Weighted clusters for a Kitaev-type model in a field on the honeycomb lattice, K = −1, h = 0.2

Spins 1/2 with Pauli matrices σ = (X, Y, Z) sit on the infinite honeycomb lattice. Its 2D cell has six sites (A1 to A6), and A4(0,−1) is A4 shifted by (0,−1) cells. Each cell's nine bonds are equivalent, with K = −1: x-bonds A1–A2, A3–A4, A5–A6; y-bonds A1–A4(0,−1), A2–A5(1,−1), A3–A6(1,0); z-bonds A1–A6, A2–A3, A4–A5.
H = Σ K σᵞᵢσᵞⱼ − h Σ (Xᵢ + Yᵢ + Zᵢ) counts each bond once, with h = 0.2. Here γ is the bond's own axis. Bound the ground-state energy per site, e.

Bounds are rounded outwards (lower ones down, upper ones up), and the levels in the term-by-term sum down. Unless stated otherwise, gaps and percentages come from the printed numbers.

Let k be the mean of ⟨σᵞσᵞ⟩ over the bonds and m that of ⟨X + Y + Z⟩ over the sites. Then e = −1.5 k − 0.2 m. A symmetry that permutes the bonds' axes permutes X, Y and Z with them, by a rotation that includes time reversal if the permutation is odd. One bond is diagonal in Bell states, with levels 1, 1, −1, −1. X + Y + Z is ±√3. Term by term, e ≥ −(3/2) × 1 − 0.3465 = −1.8465.

Any state bounds e from above. These repeat a unit along the given cell vectors, perhaps with commuting or disjoint gates on top, so that interval arithmetic can evaluate them on the infinite lattice.
optimized unit | repeated by | e ≤
six unentangled spins | (1,0) (0,1) | −0.8464
six spins with 9 commuting gates exp(−iθSᶻSᶻ), one a bond, in local axes | (1,0) (0,1) | −0.9893
one 12-site cluster | (1,0) (1,−2) | −0.9771
two 12-site clusters joined by six 4-site gates | (2,−4) (1,0) | −1.0059

For Anderson's cluster bound, spread one cell's total couplings, −9 for k and −1.2 for m, over the matching terms in a cluster, to make an operator W. Averaged over its symmetry copies, ⟨W⟩ = 6e in the ground state, so e ≥ λ/6 for its lowest eigenvalue λ. The weights can be tuned, and other terms added with weights that cancel over equivalent places, since neither changes that average. These are five of 17 clusters tried with tuned weights, each the best trade-off of bound and simplicity in its size range, except II, picked as a weaker contrast:
I, A1 with its three neighbours: A1, A2, A6, A4(0,−1)
II, a hexagon: A1, A2, A3, A4, A5, A6
III, A1 with two of its three neighbours and four further sites: A1, A6, A4(0,−1), A5, A3(0,−1), A3(−1,0), A5(0,−1)
IV, A1 with its three neighbours and four further sites: A1, A2, A6, A4(0,−1), A5, A3(0,−1), A3(−1,0), A5(0,−1)
V, A1 with its three neighbours and six further sites: A1, A2, A6, A4(0,−1), A3, A5, A3(−1,0), A3(0,−1), A5(0,−1), A5(1,−1)

The table has certified lower bounds on e, with the number of free weights in brackets. The gap is from a row's best bound to the best trial state's energy, relative to that energy's magnitude, 1.0059.
cluster | sites | bonds | equal weights | tuned weights | added one- and two-site terms | added three-site terms | gap | seconds
I | 4 | 3 | −1.1631 | −1.1631 (1) | −1.0440 (4) | none free | 3.8% | <0.1
II | 6 | 6 | −1.1885 | none free | −1.1227 (3) | none free | 12% | <0.1
III | 7 | 6 | −1.1415 | −1.1281 (5) | −1.0315 (81) | not run | 2.5% | 3
IV | 8 | 7 | −1.1616 | −1.1032 (7) | −1.0245 (116) | not run | 1.8% | 7
V | 10 | 9 | −1.1280 | −1.0808 (3) | −1.0203 (50) | not run | 1.4% | 31
On V, tuned weights close 39% of the gap from −1.1280 and added one- and two-site terms 50%. The 4 sites of I beat the 6 of II by 0.0787.

Number the sites of V from 1 to 10. Each row's terms share its weight evenly.
for | terms | equal weight | mean in a ground state of that W | tuned weight
k | 1–2, 1–3, 1–4 | −3 | 0.434 | −5.6
k | 2–5, 2–10, 3–6, 3–7, 4–8, 4–9 | −6 | 0.617 | −3.4
m | 1 | −0.12 | 1.422 | −1
m | 2, 3, 4 | −0.36 | 1.447 | −0.1
m | 5, 6, 7, 8, 9, 10 | −0.72 | 1.488 | −0.1
Equal weights let k be 0.434 on 1–2 but 0.617 on the equivalent 2–5. Tuning gives these two terms the weights −1.9 and −0.57, and both means become 0.521 in a mixture of the tuned W's lowest states. With these rounded weights, interval Cholesky factorization proves W ≥ −6.4855, so e ≥ −1.0810. The table's −1.0808 comes from a separate certificate, with the weights tuned to seven decimals.

That optimum still tells apart operators that the lattice makes equivalent. Added terms equalize the sets (a), (b) and (c) in turn, each the best of up to four tried, using twelve of the 47 further free weights.
set | added terms | mean just before its turn | weight
(a) | X₁, Y₁, Z₁ | 0.498 | 0.19
(a) | X₂, Y₄, Z₃ | 0.601 | 0.25
(a) | X₃, X₄, Y₂, Y₃, Z₂, Z₄ | 0.448 | −0.82
(a) | X₅, X₁₀, Y₈, Y₉, Z₆, Z₇ | 0.332 | −0.44
(a) | X₇, X₉, Y₅, Y₆, Z₈, Z₁₀ | 0.332 | −0.4
(a) | X₆, X₈, Y₇, Y₁₀, Z₅, Z₉ | 0.833 | 1.22
(b) | X₁Y₁₀, X₁Z₅, Z₁X₆, Y₁X₈, Y₁Z₉, Z₁Y₇ | 0.188 | −0.07
(b) | X₂Y₄, X₂Z₃, Z₃Y₄ | 0.160 | 0.19
(b) | X₅Z₆, Y₈X₁₀, Z₇Y₉ | 0.179 | 0
(b) | X₆Y₇, X₈Z₉, Z₅Y₁₀ | −0.086 | −0.12
(c) | X₁Y₉, X₁Z₇, Y₁X₅, Z₁X₁₀, Y₁Z₆, Z₁Y₈ | 0.223 | 0.06
(c) | X₁Y₆, X₁Z₈, Y₁X₇, Z₁X₉, Y₁Z₁₀, Z₁Y₅ | 0.187 | −0.05
(c) | Y₂X₃, X₃Z₄, Y₃X₄, Z₂X₄, Y₂Z₄, Z₂Y₃ | 0.191 | −0.03
(c) | Y₅X₆, X₇Z₉, X₈Z₁₀, Y₇X₉, Z₅Y₆, Z₈Y₁₀ | 0.253 | 0.01
(c) | X₅Z₁₀, Z₆X₇, Y₈X₉, Y₅X₁₀, Y₆Z₇, Z₈Y₉ | 0.315 | 0.01
The five earlier weights are now −4.6, −4.4, −0.24, −1.35, 0.39. With this rounding, W ≥ −6.1627, so e ≥ −1.0272, a gain of 0.0538. With unrounded weights, the three steps bring 91%, 8% and 1% of the gain. The table's −1.0203 comes from a separate certificate, with all 50 free weights tuned to seven decimals.

The best lower bound is the table's entry for V with added one- and two-site terms, whose certificate isn't printed. So −1.0203 ≤ e ≤ −1.0059, which is 0.1595 to 0.1739 below the unentangled state's −0.8464. Diagonalizing 12 sites with periods (1,0) (1,−2) gives an uncertified −1.0164.
uncertified mean | optimum of cluster V | best trial state | difference × coefficient in e
k | 0.4965 | 0.4743 | 0.0333
m | 1.3779 | 1.4721 | −0.0188
The last column adds up to 0.0145, which differs from cluster V's gap of 0.0144 owing to rounding.

Retuning cluster IV, without added terms, at other values of h gives these bounds, beside its uncertified means:
h | e ≥ | k | m
0 | −0.8486 | 0.57 | 0.004
0.4 | −1.4067 | 0.52 | 1.56
0.6 | −1.7235 | 0.51 | 1.61
1 | −2.3768 | 0.48 | 1.65
Used as a trial state at another h, the original ground state has energy e + (−m)(h − 0.2), which can't be below that row's bound. Since e ≤ −1.0059, h = 1 gives m ≤ (−2.3768 + 1.0059)/(−0.8) ≤ 1.714 and h = 0 gives m ≥ (−0.8486 + 1.0059)/0.2 ≥ 0.786.